A quantum dot of 14 unit cubes in three layers

Layer 1:
· · · ·
· · A B
C D · ·
· · · ·

Layer 2:
· E · ·
· F G ·
H I J ·
· · K ·

Layer 3:
· L · ·
· M · ·
· · N ·
· · · ·

Layers are stacked along z, with x to the right and y up the page. Bound the lowest eigenvalue λ of the continuum −∇² in the union of A to N, with ψ = 0 on its surface. Is the seven-point finite-difference eigenvalue a bound here?

Bounds are rounded outwards (lower ones down, upper ones up). Gaps come from the printed bounds.

Enlarging the dot lowers λ, so the enclosing 4×4×3 box gives λ ≥ π²(1/16 + 1/16 + 1/9) ≥ 2.330. The ball of the same volume 14, with a radius just under 1.4952, lies lower too (Faber–Krahn), so λ ≥ π²/1.4952² ≥ 4.414. Along a wall-to-wall chord of length ℓ, the kinetic energy is at least π²/ℓ² per unit probability. Summed over the axis-parallel chords through a point, 1/ℓ² is 1/9 + 1/9 + 1/4 = 17/36 in I and J; 1/9 + 1/4 + 1/4 = 11/18 in F and G; 1/9 + 1/4 + 1 = 49/36 in E and H; 1/4 + 1/4 + 1 = 3/2 in A, C, D, L and M; 1/9 + 1 + 1 = 19/9 in K; 1/4 + 1 + 1 = 9/4 in B and N. So λ ≥ 17π²/36 ≥ 4.660.

A plane section, which costs at least its own lowest level (certified separately), can replace two of the chords. Each cube then pays for its section and for the chord normal to it.

normal | sections and their lower bounds | a cheapest cube | λ ≥
x | DEFILM 4.66; AGJKN 7.68; CH 12.33; B 19.73 | I: 4.66 + π²/9 | 5.75
y | CDHIJN 4.66; ABFGM 8.12; EL 12.33; K 19.73 | I: 4.66 + π²/9 | 5.75
z | EFGHIJK 4.29; AB, CD, LM 12.33; N 19.73 | E: 4.29 + π²/4 | 6.75

The inscribed 2×1×2 box CDHI gives λ ≤ 3π²/2 ≤ 14.81. A better trial state mixes the normalized ground states of four boxes, each extended by zero: u₁ on CDHI (2×1×2, level 14.81), u₂ on EFLM (1×2×2, level 14.81), u₃ on FGIJ (2×2×1, level 14.81) and u₄ on AG (1×1×2, level 22.21). Where they overlap, (∫uᵢuⱼ, ∫∇uᵢ·∇uⱼ) is (0.114, 0.283) for u₁u₃ and u₂u₃; (0.216, 1.61) for u₃u₄. These are rounded to the safe side, and ψ = 7u₁ + 7u₂ + 10u₃ + u₄ has ∫ψ² ≥ 235.24 and ∫|∇ψ|² ≤ 3066.03, so λ ≤ 13.04.

Hersch's method gives each shared face its own number p, and adds p∫ψ² over that face to the energy on one side and −p∫ψ² on the other, which changes nothing in total. Each cube then separates into intervals with these Robin coefficients at their ends (∞ at walls), and λ is at least the lowest cube's level. The table gives each interval's two coefficients and its ground state, with rounded constants and coordinates measured within the cube, and adds up the exact levels, each rounded down.

cube | x ends: ground state | y | z | level ≥
A | (∞, 3.1): sin(2.47x) | (∞, ∞): sin(πy) | (∞, −2.5): sinh(2.46z) | 6.09 + 9.86 − 6.08 = 9.87
B | (−3.1, ∞): sinh(3.09(1−x)) | (∞, ∞): sin(πy) | (∞, ∞): sin(πz) | −9.54 + 9.86 + 9.86 = 10.18
C | (∞, −1.5): sinh(1.29x) | (∞, ∞): sin(πy) | (∞, −0.4): sin(1.26z) | −1.66 + 9.86 + 1.59 = 9.79
D | (1.5, ∞): sin(2.17(1−x)) | (∞, ∞): sin(πy) | (∞, −2.2): sinh(2.14z) | 4.72 + 9.86 − 4.58 = 10.00
E | (∞, ∞): sin(πx) | (−1.9, ∞): sinh(1.80(1−y)) | (∞, 0.3): sin(1.74z) | 9.86 − 3.24 + 3.03 = 9.65
F | (∞, 0.6): sin(1.88x) | (−0.3, 1.9): sin(0.813(1−y) + 0.40) | (∞, 2.3): sin(2.35z) | 3.53 + 0.66 + 5.50 = 9.69
G | (−0.6, ∞): sin(1.05(1−x)) | (0.2, ∞): sin(1.69(1−y)) | (2.5, ∞): sin(2.38(1−z)) | 1.10 + 2.85 + 5.66 = 9.61
H | (∞, −1.9): sinh(1.80x) | (∞, ∞): sin(πy) | (0.4, ∞): sin(1.79(1−z)) | −3.24 + 9.86 + 3.20 = 9.82
I | (1.9, 0): cos(1.06(1−x)) | (∞, 0.3): sin(1.74y) | (2.2, ∞): sin(2.33(1−z)) | 1.12 + 3.03 + 5.41 = 9.56
J | (0, ∞): cos(πx/2) | (3.1, −0.2): sin(1.06y + 0.33) | (∞, 3.1): sin(2.47z) | 2.46 + 1.11 + 6.09 = 9.66
K | (∞, ∞): sin(πx) | (∞, −3.1): sinh(3.09y) | (∞, ∞): sin(πz) | 9.86 − 9.54 + 9.86 = 10.18
L | (∞, ∞): sin(πx) | (−1.6, ∞): sinh(1.43(1−y)) | (−0.3, ∞): sin(1.35(1−z)) | 9.86 − 2.04 + 1.82 = 9.64
M | (∞, ∞): sin(πx) | (∞, 1.6): sin(2.20y) | (−2.3, ∞): sinh(2.25(1−z)) | 9.86 + 4.83 − 5.06 = 9.63
N | (∞, ∞): sin(πx) | (∞, ∞): sin(πy) | (−3.1, ∞): sinh(3.09(1−z)) | 9.86 + 9.86 − 9.54 = 10.18

Hence λ ≥ 9.56, set by I, which beats the planes' 6.75. Subdividing tightens this. Each row below uses the optimal p on its grid for the lower bound, and Rayleigh–Ritz with piecewise triquadratic functions for the upper one. Graded parts grow as 1:3:5 from both ends.

parts per side | numbers p | functions | lower | upper | gap/upper | time
1 | 16 | 33 | 9.68 | 12.05 | 20% | 10 ms
2 equal | 232 | 531 | 10.48 | 11.77 | 11% | 50 ms
4 equal | 2272 | 5607 | 11.02 | 11.63 | 5.2% | 0.4 s
4 graded | 2272 | 5607 | 11.17 | 11.60 | 3.7% | 0.4 s
6 graded | 8136 | 20603 | 11.35 | 11.57 | 1.9% | 2.6 s

On a box, the seven-point Laplacian always underestimates λ. On this region it gives, in floating point:

spacing | inner points | eigenvalue | verdict
1/2 | 33 | 11.46 | inside the enclosure
1/3 | 182 | 11.86 | too high
1/4 | 531 | 11.89 | too high
1/6 | 2165 | 11.82 | too high
1/8 | 5607 | 11.77 | too high

So it is not a lower bound here.